²⁵F in the d5/2–s1/2–d3/2 shell model with a surface delta force

²⁵F is modelled as one proton and eight neutrons outside an inert ¹⁶O core, in the finite basis of the orbits 0d5/2, 1s1/2 and 0d3/2 at ε = 0, 0.9 and 5.1 MeV. They interact only through the surface delta force −4πA δ(Ω₁₂), with all radial integrals set to 1 and A = 0.7 MeV. Bound the ground-state energy E, the lowest of 822 levels.

Bounds are rounded outwards (lower ones down, upper ones up). Gaps come from the printed numbers.

Diagonal elements of the interaction V, in MeV:
d5/2–d5/2, J = 0…5: −2.10, −1.14, −0.48, −0.64, −0.20, −1.00
d5/2–s1/2, J = 2, 3: −0.56, −1.40 (T = 0) and −0.84, 0 (T = 1)
d5/2–d3/2, J = 1…4: −2.52, −1.00, −0.52, −1.00 (T = 0) and 0, −0.24, 0, −0.80 (T = 1)
s1/2–s1/2, J = 0, 1: −0.70, −0.70
s1/2–d3/2, J = 1, 2: −1.40, −0.84 (T = 0) and 0, −0.56 (T = 1)
d3/2–d3/2, J = 0…3: −1.40, −0.84, −0.28, −0.84
Between J = 0 pairs in d5/2, s1/2, d3/2, V ≈ [−2.10, −1.21, −1.71; −1.21, −0.70, −0.99; −1.71, −0.99, −1.40].

Average over all determinants of protons (d5/2)¹, neutrons (d5/2)⁶ (s1/2)². Pair counts times means of the unrounded V, isospin 0 then 1, are 3.5·(−0.900) + 17.5·(−0.420) for d5/2–d5/2, 1·(−1.050) + 13·(−0.350) for d5/2–s1/2 and 1·(−0.700) for s1/2–s1/2. With Σε = 1.8, this centroid, which E can't exceed, is about −15.00.

H is the sum over 36 pairs of V + (ε₁ + ε₂)/8, whose lowest eigenvalues, with their (J, T), are at least −3.810 (0, 1), −3.766 (1, 0), −2.247 (3, 0) and −2.041 (2, 1). So E ≥ 36·(−3.810) ≥ −137.16. By Sasaki's bound one pair state holds at most (9 − 1)/2 = 4 pairs, so filling the multiplets gives E ≥ 12·(−3.810) + 12·(−3.766) + 12·(−2.247) ≥ −117.88.

Minimizing ⟨H⟩ over two-body density matrices that obey necessary conditions gives a lower bound. Coupled to good angular momentum, the matrix has 63 entries, with ⟨T²⟩ ≥ 63/4. D, Q and G require ⟨O†O⟩ ≥ 0 for O = aa, a†a† and a†a, and T1 and T2 require ⟨O†O + OO†⟩ ≥ 0 for a†a†a† and a†a†a, in blocks labelled by the rank and isospin of O. Where a row's optimum clearly violates a block not yet imposed, one is named. The last row gives up isospin averaging, to fix exactly Z = 1 valence proton.
conditions | blocks, largest size | E ≥ | gap | violated eigenvalue | time
D | 10, 5 | −137.16 | 2882% | G(1, 0): −3.1 | 50 ms
DQ | 20, 5 | −137.16 | 2882% | G(1, 0): −3.1 | 70 ms
DG | 22, 8 | −24.56 | 201% | Q(3, 0): −0.045 | 80 ms
DQG | 32, 8 | −24.39 | 197% | T2(5/2, 1/2): −0.18 | 50 ms
+T1 | 45, 22 | −22.12 | 143% | T2(3/2, 1/2): −0.12 | 0.1 s
+T2 | 60, 66 | −19.49 | 80% | – | 0.7 s
+sharp Z | 64, 130 | −16.27 | 3.8% | – | 21 s
From above, Hartree–Fock (0.3 s) gives −15.06 and diagonalization (822 states, 60 ms) gives −16.11. So −16.27 ≤ E ≤ −16.11 MeV, with the lower bound from the +sharp Z row, whose own certificate isn't printed. Gaps to that upper bound are shares of 4.20 MeV, the depth of V's lowest eigenvalue.

In the trial state, the DQG certificate's squares make up its gap of 8.28 MeV (G 51%, D 47%, Q 2%). Of its 12 G blocks, these matter most. Listed, from unrounded values, are the lowest eigenvalue at the DQ optimum, the MeV lost if the block is dropped, its squares' value in the trial state, and the main transitions in its leading square.
block | eigenvalue | loss | value | transitions
(1, 0) | −3.14 | 8.8 | 1.28 | 57% d3/2→d5/2, 16% d3/2→d3/2, 12% d5/2→d5/2
(3, 0) | −3.14 | 7.8 | 1.04 | 38% d3/2→d5/2, 26% d5/2→s1/2, 20% s1/2→d5/2
(2, 0) | −2.97 | 2.4 | 0.72 | 62% d3/2→d5/2, 17% d3/2→s1/2, 8% s1/2→d3/2
(2, 1) | −0.71 | 0.28 | 1.17 | 45% d3/2→s1/2, 22% d3/2→d5/2, 13% s1/2→d5/2

The orbits' occupations (uncertified), and the number of pairs in the fullest J = 0 isotriplet, with I the total spin:
optimum | d5/2 | s1/2 | d3/2 | pairs | ⟨I²⟩
DQ | 5.38 | 1.60 | 2.02 | 36.00 | −391.1
DQG | 6.00 | 2.01 | 1.00 | 1.59 | 0.2
+T1 | 5.76 | 1.79 | 1.46 | 1.51 | 0.005
+T2 | 6.47 | 2.01 | 0.52 | 1.56 | 0.7
Hartree–Fock | 6.97 | 2.01 | 0.02 | 1.16 | 8.7
diagonalization | 6.83 | 1.92 | 0.25 | 1.23 | 8.8

With ⟨H⟩ ≤ −16.11 added, the last rung proves that the lowest state has, on average, 6.51 to 6.93 nucleons in d5/2, 1.73 to 2.14 in s1/2 and 0.13 to 0.56 in d3/2. So d5/2 holds at least 0.07 fewer than the 7 of simple filling.